NH₃⁹⁺ as a triangle with a tail: a lower bound from the local energy of a combination of Slater functions

An electron moves around these fixed nuclei, with positions (x, y, z) in bohr:
  1: charge 7 at (0, 0, 0)
  2: charge 1 at (−0.156, 0.09, 0)
  3: charge 1 at (−0.156, −0.09, 0)
  4: charge 1 at (0.184, 0, 0)
E is the ground-state energy. In atomic units, without the constant repulsion between the nuclei, H = −∇²/2 + V, where V is the sum over the nuclei of −(charge)/(distance from the nucleus). Write Δ for ∇².
A variational calculation with many Gaussians gives E ≈ −38.582 (computed). The task is to prove a lower bound without a basis set.

Terms that are alike share a coefficient, and are written as sums:
  Σ is over all the nuclei
  Σ_A is over nucleus 1
  Σ_B is over nuclei 2 and 3
  Σ_C is over nucleus 4
  Σ_K is over the pairs (1, 2) and (1, 3), 0.18 apart
  Σ_L is over the pair (1, 4), 0.18 apart
  Σ_M is over the pair (2, 3), 0.18 apart
Inside a sum, a is the electron's distance from the first nucleus and b from the second. So |∇a| = 1 and Δa = 2/a, and c = ∇a·∇b is the cosine of the angle between the directions to the two nuclei. Also r² = x² + y² + z².

For a positive function P, which may have cusps but no kink across a surface, the local energy of φ = P is
  W = Hφ/φ = V − ΔP/(2P).
For any state ψ, integration by parts gives ⟨ψ|H − W|ψ⟩ = ∫|∇ψ − ψ∇φ/φ|²/2 ≥ 0, so E ≥ inf W (Barta's inequality). If P is a linear combination of fixed functions, W ≥ a given bound is one linear constraint on the coefficients for each point, so the best bound comes from linear programs, and needs no integrals. Only a few constraints are active. Adding a multiple of f to P changes W at the rate ((V − W)f − Δf/2)/P. The sum of these rates, weighted by the active constraints' Lagrange multipliers, is the rate at which the best bound starts to change, so it gives the coefficient's sign. The exception is an f that outgrows P far away, as a negative coefficient would then make P negative. Limits are for ε → 0⁺. Where W diverges, the constraint is that its leading coefficient is not negative, and the rates are those of that coefficient. The rates use the printed coefficients. Multipliers and optimized values are only computed. The multipliers add up to 1, apart from those where W diverges, and negligible ones are left out. “Proved” means that P > 0 and W ≥ the bound were verified for all configurations by interval arithmetic on boxes, with 1/r as a coordinate far away, and with each pole bounded through its coefficient. Proved bounds are rounded down, and the gaps and their percentages come from the bounds and E as printed.

Far away, W tends to −k²/2 if P falls off as exp(−kr), so the bound can only approach E if k ≤ √(−2E) ≈ 8.78. Start with equal orbitals on all the nuclei, P = Σ(exp(−7.4a)). At a nucleus, W has a pole with coefficient 7.4/P minus the charge. For one nucleus of each kind:
  nucleus 1: P ≈ 1.784, coefficient −2.852
  nucleus 2: P ≈ 1.602, coefficient 3.619
  nucleus 4: P ≈ 1.404, coefficient 4.271
A negative pole leaves W unbounded below, so this gives no bound.

Each new term comes from a scan of simple ones, with exponents and constants sized from the variational calculation. Every candidate in turn is added, with all the coefficients roughly optimized, and is set aside if that fails or makes them very large. One of the rest is picked by how close its bound comes to the computed E, with a penalty for a long formula. The other candidates shown are sampled afterwards, favouring those that gain, but leaving out any that beat it or nearly tie. Pairs of the candidates shown are tried too, though some may be skipped. A pair is kept only if it looks clearly better than those tried that include the term picked and have no tiny coefficient. The search also tries dropping a term that it added earlier. These tries are reported only when they are adopted.

Round 1. About 120 candidates are tried for a term βf, including these:
  f = Σ_L((a − b) exp(−7.4a)), Δf = Σ_L((2/a − 14.8(a − b)/a − 2/b + 14.8(c − 1) + 54.76(a − b)) exp(−7.4a)).
  f = Σ_K(exp(−7.4a − 3.7b)), Δf = Σ_K((−14.8/a − 7.4/b + 13.69(5 + 4c)) exp(−7.4a − 3.7b)).
  f = Σ_K(exp(−7.4a)/(0.5 + b)), Δf = Σ_K((−14.8/(a(0.5 + b)) + 54.76/(0.5 + b) − 2/(b(0.5 + b)²) + 14.8c/(0.5 + b)² + 2/(0.5 + b)³) exp(−7.4a)).
  f = Σ_A(exp(−10a)), Δf = Σ_A((100 − 20/a) exp(−10a)).
  f = Σ_B(exp(−7.4a)), Δf = Σ_B((54.76 − 14.8/a) exp(−7.4a)).
  f = y² exp(−10√(0.03 + r²)), Δf = (2 + 100r²y²/(0.03 + r²) + 10r²y²/((0.03 + r²)√(0.03 + r²)) − 70y²/√(0.03 + r²)) exp(−10√(0.03 + r²)).
With all the coefficients optimized again:
  f | best β | bound
  Σ_L((a − b) exp(−7.4a)) | −4.7 | −86
  Σ_K(exp(−7.4a − 3.7b)) | 12 | −59
  Σ_K(exp(−7.4a)/(0.5 + b)) | 5.1 | −48
  Σ_A(exp(−10a)) | 7.8 | −46
  Σ_B(exp(−7.4a)) | no bound
  y² exp(−10√(0.03 + r²)) | no bound
Keep Σ_A(exp(−10a)), so that P = Σ(exp(−7.4a)) + β Σ_A(exp(−10a)).
With β = 8, E ≥ −46.1 is proved, which leaves a gap of 7.5 to the computed E.
At the optimum, the active constraint is:
  (1) (−0.11, 0, 0), 0.10 from nuclei 2 and 3: multiplier 1

Round 2. About 120 candidates are tried for a term γf, including these:
  f = Σ_K((b − a) exp(−7.4b)), Δf = Σ_K((−2/a + 2/b − 14.8(b − a)/b + 14.8(c − 1) + 54.76(b − a)) exp(−7.4b)).
  f = Σ_L(exp(−7.4a)/(0.5 + b)), Δf = Σ_L((−14.8/(a(0.5 + b)) + 54.76/(0.5 + b) − 2/(b(0.5 + b)²) + 14.8c/(0.5 + b)² + 2/(0.5 + b)³) exp(−7.4a)).
  f = Σ_L(exp(−5.92a − 1.48b)), Δf = Σ_L((−11.84/a − 2.96/b + 2.1904(17 + 8c)) exp(−5.92a − 1.48b)).
  f = x exp(−10√(0.03 + r²)), Δf = (100r²x/(0.03 + r²) + 10r²x/((0.03 + r²)√(0.03 + r²)) − 50x/√(0.03 + r²)) exp(−10√(0.03 + r²)).
  f = exp(−10√(0.03 + r²)), Δf = (100r²/(0.03 + r²) + 10r²/((0.03 + r²)√(0.03 + r²)) − 30/√(0.03 + r²)) exp(−10√(0.03 + r²)).
With all the coefficients optimized again:
  f | rate at (1) | best γ | bound
  Σ_K((b − a) exp(−7.4b)) | 2.3 | 2.2 | −43.8
  Σ_L(exp(−7.4a)/(0.5 + b)) | −1.0 | −0.58 | −45.4
  Σ_L(exp(−5.92a − 1.48b)) | −0.75 | −0.64 | −45.6
  x exp(−10√(0.03 + r²)) | −0.20 | −4.2 | −45.2
  exp(−10√(0.03 + r²)) | 0.34 | 19 | −42.5
Keep exp(−10√(0.03 + r²)), so that P = Σ(exp(−7.4a)) + β Σ_A(exp(−10a)) + γ exp(−10√(0.03 + r²)).
With γ = 20 and β = 10.6, E ≥ −42.6 is proved, which leaves a gap of 4.0.
At the optimum, the active constraints are:
  (1) (−0.12, 0, 0), 0.097 from nuclei 2 and 3: multiplier 0.93
  (2) (−0.03, 0, 0), 0.030 from nucleus 1: multiplier 0.07

Round 3. About 120 candidates are tried for a term δf, including these:
  f = Σ_K(ab exp(−10a − 10b)), Δf = Σ_K((2a/b + 2b/a − 20a(2 + c) − 20b(2 + c) + 2c + 200ab(1 + c)) exp(−10a − 10b)).
  f = Σ_K((b − a) exp(−7.4b)).
  f = Σ_K((a − b)² exp(−3.7a − 3.7b)), Δf = Σ_K((4(a − b)/a − 7.4(a − b)²/a − 4(a − b)/b − 7.4(a − b)²/b + 4(1 − c) + 27.38(1 + c)(a − b)²) exp(−3.7a − 3.7b)).
  f = Σ_B(a exp(−20a)), Δf = Σ_B((2/a − 80 + 400a) exp(−20a)).
With all the coefficients optimized again:
  f | rates at (1), (2) | weighted sum | best δ | bound
  Σ_K(ab exp(−10a − 10b)) | 0.021, −0.083 | 0.014 | 41 | −42.1
  Σ_K((b − a) exp(−7.4b)) | 1.1, 0.82 | 1.1 | 1.9 | −40.5
  Σ_K((a − b)² exp(−3.7a − 3.7b)) | −0.33, 0.16 | −0.30 | −6.0 | −41.0
  Σ_B(a exp(−20a)) | 0.26, −0.21 | 0.23 | 2.7 | −42.0
Keep Σ_K((b − a) exp(−7.4b)), so that P = Σ(exp(−7.4a)) + β Σ_A(exp(−10a)) + γ exp(−10√(0.03 + r²)) + δ Σ_K((b − a) exp(−7.4b)).
With δ = 1.9, γ = 8 and β = 6.2, E ≥ −40.52 is proved, which leaves a gap of 1.9.
At the optimum, the active constraints are:
  (1) (0.03, 0, 0.34), 0.34 from nucleus 1: multiplier 0.74
  (2) (0.07, 0, 0), 0.070 from nucleus 1: multiplier 0.26
  (3) (ε − 0.156, 0.09, 0), on nucleus 2: the coefficient of 1/ε in W, multiplier 0.19

Round 4. So far k = 7.4. Try other values in P = Σ(exp(−ka)) + β Σ_A(exp(−10a)) + γ exp(−10√(0.03 + r²)) + δ Σ_K((b − a) exp(−kb)), optimizing the coefficients for each:
  k = 6.3: set aside (meaning that the optimization failed, or made a coefficient far larger)
  k = 7: set aside
  k = 7.4: −40.49
  k = 7.6: −40.80
  k = 8.2: −41.97
  k = 8.7: −43.33
So k stays at 7.4.

Round 5. About 120 candidates are tried for a term ηf, including these:
  f = Σ_K((b² − a²) exp(−20b)), Δf = Σ_K((40a²/b − 120b − 400a² + 80ac + 400b²) exp(−20b)).
  f = y² exp(−7.4√(0.03 + r²))/(0.03 + r²), Δf = (2/(0.03 + r²) − 51.8y²/((0.03 + r²)√(0.03 + r²)) − 14y²/(0.03 + r²)² + 54.76r²y²/(0.03 + r²)² + 37r²y²/((0.03 + r²)²√(0.03 + r²)) + 8r²y²/(0.03 + r²)³) exp(−7.4√(0.03 + r²)).
  f = Σ_L((b − a) exp(−7.4b)), Δf = Σ_L((−2/a + 2/b − 14.8(b − a)/b + 14.8(c − 1) + 54.76(b − a)) exp(−7.4b)).
  f = Σ_B(a² exp(−7.4a)), Δf = Σ_B((6 − 44.4a + 54.76a²) exp(−7.4a)). It outgrows P far away, so η ≥ 0.
  f = Σ_M(exp(−3.7a − 7.4b) + exp(−7.4a − 3.7b)), Δf = Σ_M((−7.4/a − 14.8/b + 13.69(5 + 4c)) exp(−3.7a − 7.4b) + (−14.8/a − 7.4/b + 13.69(5 + 4c)) exp(−7.4a − 3.7b)).
  f = Σ_C(a² exp(−7.4a)), Δf = Σ_C((6 − 44.4a + 54.76a²) exp(−7.4a)). It outgrows P far away, so η ≥ 0.
  f = Σ_B(a³ exp(−7.4a)), Δf = Σ_B((12a − 59.2a² + 54.76a³) exp(−7.4a)). It outgrows P far away, so η ≥ 0.
With all the coefficients optimized again:
  f | rates at (1), (2), (3) | weighted sum | best η | bound
  Σ_K((b² − a²) exp(−20b)) | −0.0022, −0.0091, −0.21 | −0.044 | −2.9 | −40.41
  y² exp(−7.4√(0.03 + r²))/(0.03 + r²) | −0.63, −1.2, −0.0070 | −0.78 | −0.079 | −40.43
  Σ_L((b − a) exp(−7.4b)) | 0.13, 1.4, −0.0044 | 0.46 | 2.2 | −40.03
  Σ_B(a² exp(−7.4a)) | 0.57, −0.21, −0.0029 | 0.37 | 0.95 | −40.21
  Σ_M(exp(−3.7a − 7.4b) + exp(−7.4a − 3.7b)) | −0.70, −2.0, 1.4 | −0.77 | −0.068 | −40.44
  Σ_C(a² exp(−7.4a)) | 0.32, −0.14, −0.0031 | 0.20 | 2.2 | −40.19
  Σ_B(a³ exp(−7.4a)) | 0.22, −0.069, −0.00053 | 0.14 | 3.2 | −40.19
Keep Σ_L((b − a) exp(−7.4b)), so that P = Σ(exp(−7.4a)) + β Σ_A(exp(−10a)) + γ exp(−10√(0.03 + r²)) + δ Σ_K((b − a) exp(−7.4b)) + η Σ_L((b − a) exp(−7.4b)).
With η = 2, δ = 2.1, γ = 4.8 and β = 5.17, E ≥ −40.05 is proved, which leaves a gap of 1.5.
At the optimum, the active constraints are:
  (1) (0, 0, 0.26), 0.26 from nucleus 1: multiplier 0.53
  (2) (−0.08, 0, 0), 0.080 from nucleus 1: multiplier 0.47
  (3) (ε − 0.156, 0.09, 0), on nucleus 2: the coefficient of 1/ε in W, multiplier 1.7
  (4) (0.184 + ε, 0, 0), on nucleus 4: the coefficient of 1/ε in W, multiplier 0.035

Round 6. About 120 candidates are tried for a term ζf, including these:
  f = Σ_K(exp(−5.92a − 1.48b)), Δf = Σ_K((−11.84/a − 2.96/b + 2.1904(17 + 8c)) exp(−5.92a − 1.48b)).
  f = Σ_K((b² − a²) exp(−20b)).
  f = Σ_L((a − b)² exp(−3.7a − 3.7b)), Δf = Σ_L((4(a − b)/a − 7.4(a − b)²/a − 4(a − b)/b − 7.4(a − b)²/b + 4(1 − c) + 27.38(1 + c)(a − b)²) exp(−3.7a − 3.7b)).
  f = Σ_K(exp(−1.48a − 5.92b)), Δf = Σ_K((−2.96/a − 11.84/b + 2.1904(17 + 8c)) exp(−1.48a − 5.92b)).
With all the coefficients optimized again:
  f | rates at (1), (2), (3), (4) | weighted sum | best ζ | bound
  Σ_K(exp(−5.92a − 1.48b)) | 1.3, 1.2, −0.040, −0.20 | 1.2 | 0.81 | −39.38
  Σ_K((b² − a²) exp(−20b)) | −0.00073, 0.24, −0.25, −0.000081 | −0.31 | −2.5 | −39.66
  Σ_L((a − b)² exp(−3.7a − 3.7b)) | −0.030, 0.12, −0.0017, 0.10 | 0.041 | 6.4 | −39.81
  Σ_K(exp(−1.48a − 5.92b)) | 0.44, −2.4, 1.4, −0.097 | 1.5 | 0.23 | −39.94
Keep Σ_K(exp(−5.92a − 1.48b)), so that P = Σ(exp(−7.4a)) + β Σ_A(exp(−10a)) + γ exp(−10√(0.03 + r²)) + δ Σ_K((b − a) exp(−7.4b)) + η Σ_L((b − a) exp(−7.4b)) + ζ Σ_K(exp(−5.92a − 1.48b)).
With ζ = 0.8, η = 1.9, δ = 1.93, γ = 6.5 and β = 6.07, E ≥ −39.39 is proved, which leaves a gap of 0.81.
At the optimum, the active constraints are:
  (1) (0.05, 0, 0.27), 0.27 from nucleus 1: multiplier 0.737
  (2) (0.07, 0, 0), 0.070 from nucleus 1: multiplier 0.26
  (3) (−0.07, 0, 0), 0.070 from nucleus 1: multiplier 0.003
  (4) (0.184 + ε, 0, 0), on nucleus 4: the coefficient of 1/ε in W, multiplier 0.58
  (5) (ε − 0.156, 0.09, 0), on nucleus 2: the coefficient of 1/ε in W, multiplier 0.18

Round 7. About 120 candidates are tried for a term κf, including these:
  f = Σ_K(exp(−3.7a − 3.7b)/(a + b)), Δf = Σ_K((−7.4/(a(a + b)) − 7.4/(b(a + b)) + 27.38(1 + c)/(a + b) − 2/(a(a + b)²) − 2/(b(a + b)²) + 14.8(1 + c)/(a + b)² + 4(1 + c)/(a + b)³) exp(−3.7a − 3.7b)).
  f = Σ_K(a exp(−7.4b)), Δf = Σ_K((2/a − 14.8a/b + 54.76a − 14.8c) exp(−7.4b)). It outgrows P far away, so κ ≥ 0.
  f = Σ_L((a − b)² exp(−3.7a − 3.7b)).
  f = y² exp(−7.4√(0.03 + r²))/(0.03 + r²).
  f = Σ_K(exp(−5a − 5b)), Δf = Σ_K((−10/a − 10/b + 50 + 50c) exp(−5a − 5b)).
With all the coefficients optimized again:
  f | rates at (1), (2), (3), (4), (5) | weighted sum | best κ | bound
  Σ_K(exp(−3.7a − 3.7b)/(a + b)) | −4.5, −20, 64, −0.18, 6.9 | −7.2 | no gain (meaning under about 1% of what is left to gain)
  Σ_K(a exp(−7.4b)) | 0.28, −0.67, −2.8, −0.0094, 0.33 | 0.078 | no gain
  Σ_L((a − b)² exp(−3.7a − 3.7b)) | −0.036, −0.28, 0.11, 0.080, −0.0012 | −0.053 | −9.9 | −39.10
  y² exp(−7.4√(0.03 + r²))/(0.03 + r²) | −0.69, −1.1, −1.1, 0, −0.0062 | −0.80 | −0.043 | −39.35
  Σ_K(exp(−5a − 5b)) | −0.65, −2.3, 2.7, −0.047, 0.44 | −1.0 | −0.038 | −39.36
Keep Σ_L((a − b)² exp(−3.7a − 3.7b)), so that P = Σ(exp(−7.4a)) + β Σ_A(exp(−10a)) + γ exp(−10√(0.03 + r²)) + δ Σ_K((b − a) exp(−7.4b)) + η Σ_L((b − a) exp(−7.4b)) + ζ Σ_K(exp(−5.92a − 1.48b)) + κ Σ_L((a − b)² exp(−3.7a − 3.7b)).
With κ = −10, ζ = 1.87, η = 0.4, δ = 1.77, γ = 7.2 and β = 7.5, E ≥ −39.12 is proved, which leaves a gap of 0.54.

In all, P = Σ(exp(−7.4a)) + 7.5 Σ_A(exp(−10a)) + 7.2 exp(−10√(0.03 + r²)) + 1.77 Σ_K((b − a) exp(−7.4b)) + 0.4 Σ_L((b − a) exp(−7.4b)) + 1.87 Σ_K(exp(−5.92a − 1.48b)) − 10 Σ_L((a − b)² exp(−3.7a − 3.7b))
gives E ≥ −39.12. The gap is 1.4% of the binding energy, −E.